Two electrons in a prolate quantum dot

Two electrons in a trap with frequencies 1.5, 1.5 and 1 have the relative Hamiltonian H = p² + ¼[2.25(x² + y²) + z²] + λ/r on ℝ³, in oscillator units, with λ = 9. E₁ ≤ E₂ ≤ … are its singlet levels that are odd in z, with angular momentum 3 about that axis.

Bounds, including ρ, are rounded outwards (lower ones down, upper ones up). Gaps come from the printed numbers.

At λ = 0, the levels (i + ½) + 1.5(j + 1), with i odd and j = 3, 5, …, begin with 7.5 at (1, 3), 9.5 at (3, 3), 10.5 at (1, 5), 11.5 at (5, 3), 12.5 at (3, 5), 13.5 at (1, 7), 13.5 at (7, 3) and 14.5 at (5, 5). The tangent 9/r ≥ 13.5/3.24 − 4.5r²/3.24³ takes 0.5292 off each squared trap frequency, leaving modes 0.6861 and 1.3118. So E₁ ≥ 10.443 from 4.1667 + 1.5 × 0.6861 + 4 × 1.3118 and E₂ ≥ 11.815 from 4.1667 + 3.5 × 0.6861 + 4 × 1.3118.

Trial functions are rᵏ Y(l, m = 3) exp(−0.3r²), with θ the angle from the z axis and |l| ≤ k ≤ D. H sends rᵏ to [l(l + 1) − k(k + 1)]rᵏ⁻² + λrᵏ⁻¹ + (1.2k + 1.8)rᵏ + (0.2025 − 0.3125 cos²θ)rᵏ⁺², and between l = 4, 6 and 8, cos²θ has diagonal 3/11, 13/33, 25/57 and couplings √(48/1573) and √(88/1989).

Levels rise with λ, and if Eₙ₊₁ ≥ ρ, a state with mean η < ρ and variance σ² proves Eₙ ≥ η − σ²/(ρ − η). So start from E₈ ≥ 14.5, and raise λ while the Ritz value of E₇ (D = 28) stays under that.
λ | Ritz values just below η | η − σ²/(ρ − η) | from here on
3 | 11.52, 12.35, 13.38, 14.28 | 14.4588 − (9.9×10⁻¹⁴)/(14.5 − 14.4588) | E₇ ≥ 14.458
3.5 | 10.59, 11.68, 12.48, 13.52 | 14.4101 − (2.0×10⁻¹¹)/(14.458 − 14.4101) | E₆ ≥ 14.41
6.5 | 9.81, 11.49, 12.66, 13.31 | 14.3722 − (2.1×10⁻¹³)/(14.41 − 14.3722) | E₅ ≥ 14.372
9 | 10.65, 12.23, 13.45 | 13.9799 − (5.3×10⁻¹³)/(14.372 − 13.9799) | E₄ ≥ 13.979

At λ = 9, take ρ = 13.979. On the lowest three Ritz vectors, each negative eigenvalue μ of H − ρ against (H − ρ)² gives one of Lehmann's lower bounds ρ + 1/μ, from E₃ down. E₁'s gap is relative to its Coulomb shift 3.15.
D | functions | E₃ | E₂ | E₁ | σ² for E₁ | gap | time
6 | 4 | [12.09, 13.71] | [11.66, 12.64] | [10.634, 10.670] | 0.075 | 1.1% | 7 ms
8 | 9 | [13.25, 13.49] | [12.17, 12.29] | [10.6458, 10.6484] | 0.0078 | 0.083% | 10 ms
12 | 25 | [13.4514, 13.4540] | [12.2264, 12.2277] | [10.6468920, 10.6468988] | 2.2×10⁻⁵ | 0.00022% | 20 ms
16 | 49 | [13.4537361, 13.4537428] | [12.2273437, 12.2273464] | [10.646896486, 10.646896495] | 2.5×10⁻⁸ | 2.9×10⁻⁷% | 30 ms
For E₁ alone, ρ = 11.815 would have served too. E₁'s trial state has weights 0.8946, 0.0995, 0.0057, 0.0002 in l = 4, 6, 8, 10, and under 0.0001 in each other l.